Three-spin clusters in a Heisenberg magnet on a square pyramid

Site i has spin sᵢ and spin vector Sᵢ (ħ = 1). Enclose the lowest eigenvalue E₀ of
  (a) H = 5S₁·S₂ + 5S₁·S₄ + 3S₁·S₅ + 5S₂·S₃ + 3S₂·S₅ + 5S₃·S₄ + 3S₃·S₅ + 3S₄·S₅, with all spins 1/2
  (b) H = S₁·S₂ + S₁·S₄ + 2S₁·S₅ + S₂·S₃ + 2S₂·S₅ + S₃·S₄ + 2S₃·S₅ + 2S₄·S₅, with all spins 1/2

(a) Giving each term its own lowest eigenvalue, E₀ ≥ −24. On the doublets of three spins ½, the swaps 2Sᵢ·Sⱼ + ½ act as reflections in mirrors 60° apart. So a cluster with couplings u, v, w has the levels −(u + v + w)/4 ± R/2, with R² = u² + v² + w² − uv − uw − vw, and a quartet at (u + v + w)/4. Split H into these parts:
  (7/2)S₁·S₂ + (7/2)S₁·S₄ has R² = 49/4 + 49/4 − 49/4 = 49/4, minimum −7/2
  (3/2)S₁·S₂ + (3/2)S₁·S₅ + (3/2)S₂·S₅ has R² = 9/4 + 9/4 + 9/4 − 9/4 − 9/4 − 9/4 = 0, minimum −9/8
  (3/2)S₁·S₄ + (3/2)S₁·S₅ + (3/2)S₄·S₅ has R² = 0, minimum −9/8
  (7/2)S₂·S₃ + (7/2)S₃·S₄ has R² = 49/4, minimum −7/2
  (3/2)S₂·S₃ + (3/2)S₂·S₅ + (3/2)S₃·S₅ has R² = 0, minimum −9/8
  (3/2)S₃·S₄ + (3/2)S₃·S₅ + (3/2)S₄·S₅ has R² = 0, minimum −9/8
The shared terms add up: 7/2 + 3/2 = 5 for S₁·S₂, S₁·S₄, S₂·S₃, S₃·S₄; 3/2 + 3/2 = 3 for S₁·S₅, S₂·S₅, S₄·S₅, S₃·S₅. So E₀ ≥ −23/2 = −11.5.

For an upper bound, take the state with
  S₁ + S₃ (spin 1) and S₂ + S₄ (spin 1) coupled to spin 0, with scalar product −2
  S₅ᶻ = 1/2
In a group of sites at its largest spin p, Sᵢ acts as sᵢ/p times the group's spin, and an inner bond gives sᵢsⱼ. A bond between separate factors of the state gives ⟨Sᵢᶻ⟩⟨Sⱼᶻ⟩. This gives ⟨H⟩ = 5·(−1/2) + 5·(−1/2) + 5·(−1/2) + 5·(−1/2) = −10.

Hence −11.5 ≤ E₀ ≤ −10, a gap of 15% of the trial energy's depth below the spectrum's mean (at 0). Numerically (uncertified) E₀ ≈ −10.0000, so the lower bound has all of the slack.

(b) Term by term, E₀ ≥ −9. Split H into these parts:
  S₁·S₂ + S₁·S₅ + S₂·S₅ has R² = 1 + 1 + 1 − 1 − 1 − 1 = 0, minimum −3/4
  S₁·S₄ + S₁·S₅ + S₄·S₅ has R² = 0, minimum −3/4
  S₂·S₃ + S₂·S₅ + S₃·S₅ has R² = 0, minimum −3/4
  S₃·S₄ + S₃·S₅ + S₄·S₅ has R² = 0, minimum −3/4
Here 1 + 1 = 2 for S₁·S₅, S₂·S₅, S₄·S₅, S₃·S₅. So E₀ ≥ −3.

For an upper bound, take a + b, where a = (1,2)(3,5), b = (2,5)(3,4) are products of singlets (↑↓ − ↓↑)/√2, with the free spin up. Between two of them, Sᵢ·Sⱼ is −3/4 or 3/4 times the overlap if their bonds link i to j in an odd or even number of steps, and otherwise 0. So
  ⟨a|H|a⟩ = (3/4)(−1 − 2) = −9/4
  ⟨a|b⟩ = −1/4, ⟨a|H|b⟩ = (−3/16)(−1 + 1 + 2 + 1 − 2 − 1 − 2 + 2) = 0
  ⟨b|H|b⟩ = (3/4)(−2 − 1) = −9/4
and ⟨H⟩ = [−9/4 − 9/4]/[1 + 2·(−1/4) + 1] = −3. The bounds meet, so E₀ = −3.